Bound states of a waveguide link with two leads

· · ↑ · ·
· · A B ·
· · · C ·
· D E F G
← H · I ·

The lettered columns are 5, 3, 5 and 3 wide, and the rows, from the top, 4, 5, 3 and 3 high. Each arrow continues its row or column to infinity. With hard walls, bound the eigenvalues λₙ of −∇² below the continuum.

Bounds are rounded outwards (lower ones down, upper ones up). Gaps and binding energies come from the printed numbers.

The leads are 3 wide, so the continuum's edge is π²/9 = 1.096623. Cutting off the leads and separating these pieces, with Neumann conditions on all sides that aren't entirely wall, can only lower any level that lies below the edge:

piece | size | hard on | levels/π²
A | 3×4 | left, bottom | (1/6)² + (1/8)² = 25/576; too high: (1/6)² + (3/8)² = 97/576
B | 5×4 | right, top | (1/10)² + (1/8)² = 41/1600; (3/10)² + (1/8)² = 169/1600; too high: (1/10)² + (3/8)² = 241/1600
C | 5×5 | left, right | (1/5)² + 0 = 1/25; (1/5)² + (1/5)² = 2/25; too high: (2/5)² + 0 = 4/25
DH | 5×6 | bottom, top | 0 + (1/6)² = 1/36; (1/5)² + (1/6)² = 61/900; too high: 0 + (1/3)² = 1/9
E | 3×3 | bottom, top | too high: 0 + (1/3)² = 1/9
F | 5×3 | no side | 0 + 0 = 0; (1/5)² + 0 = 1/25; too high: 0 + (1/3)² = 1/9
G | 3×3 | right, bottom, top | too high: (1/6)² + (1/3)² = 5/36
I | 5×3 | left, right, bottom | (1/5)² + (1/6)² = 61/900; too high: (2/5)² + (1/6)² = 169/900

With ten values below 1/9, at most ten levels lie there. Hard walls around BCFI (5×15, with 2/45, 13/225 and 2/25) and DH (5×6, with 61/900) prove at least four.

Cut each lead off. A hard wall at the cut raises the levels. A Robin wall with the coefficient κ = √(t − ε), where t is that lead's threshold, can only lower any level that lies below the energy ε. With ε at the edge, finite elements (Lehmann–Goerisch from below, Ritz from above) bracket the count:

lead kept, in widths | Robin levels ≥ | hard levels ≤ | count | time
0 | 0.3760, 0.4692, 0.5428, 0.6727, 0.8548, 1.046, 1.077, 1.138 | 0.3772, 0.4821, 0.6215, 0.7136, 0.9722, 1.082, 1.146 | 6 to 7 | 0.5 s
1/2 | 0.3767, 0.4766, 0.5809, 0.6952, 0.8924, 1.055, 1.079, 1.133 | 0.3768, 0.4776, 0.5889, 0.7004, 0.9213, 1.073, 1.101 | 6 to 7 | 0.5 s
3/2 | 0.3767, 0.4770, 0.5848, 0.6977, 0.9043, 1.059, 1.081, 1.121 | 0.3768, 0.4772, 0.5850, 0.6979, 0.9065, 1.066, 1.089, 1.161 | 7 | 0.6 s

Putting ε at each level gives the lower bounds below, and trial tails that decay at the rate κ give the upper ones. Binding is the edge minus the upper bound.

n | κ | lower | upper | binding/edge | gap/binding
1 | 0.8483 | 0.376738 | 0.376744 | 65.6% | 0.00083%
2 | 0.787 | 0.477103 | 0.477109 | 56.5% | 0.00097%
3 | 0.7152 | 0.584891 | 0.584900 | 46.7% | 0.0018%
4 | 0.6314 | 0.697826 | 0.697830 | 36.4% | 0.0010%
5 | 0.4372 | 0.905396 | 0.905406 | 17.4% | 0.0052%
6 | 0.1854 | 1.06219 | 1.06223 | 3.14% | 0.12%
7 | 0.113 | 1.08383 | 1.08385 | 1.16% | 0.16%

So exactly seven levels lie below the edge. The maps give the trial probabilities in percent (uncertified), with the sign of ψ, or ± where both signs matter.

n = 1, with under 1% in the leads:
 ·  1  7  ·
 ·  · 39  ·
<1  1 43  1
<1  ·  8  ·

n = 2, with under 1% in the leads:
  ·  +6 +45   ·
  ·   · +23   ·
 <1  −1 −18  −1
 <1   ·  −6   ·

n = 3, with 2% in the leads:
  ·  <1  <1   ·
  ·   ·  <1   ·
+48  +2  <1  <1
+48   ·  <1   ·

n = 4, with 1% in the leads:
  · −14 −21   ·
  ·   · +41   ·
 <1  <1 ±10  <1
 <1   · −13   ·

n = 5, with 7% in the leads:
  · +34 ±17   ·
  ·   · ±20   ·
 <1  <1  ±8  <1
 <1   · −14   ·

n = 6, with 10% in the leads:
  ·  −1  +2   ·
  ·   ·  ±4   ·
+10 +24 ±29  −4
−10   ·  −6   ·

n = 7, with 15% in the leads:
  ·  +8 −16   ·
  ·   · ±17   ·
 +1  +1 ±17  −4
 −1   · +20   ·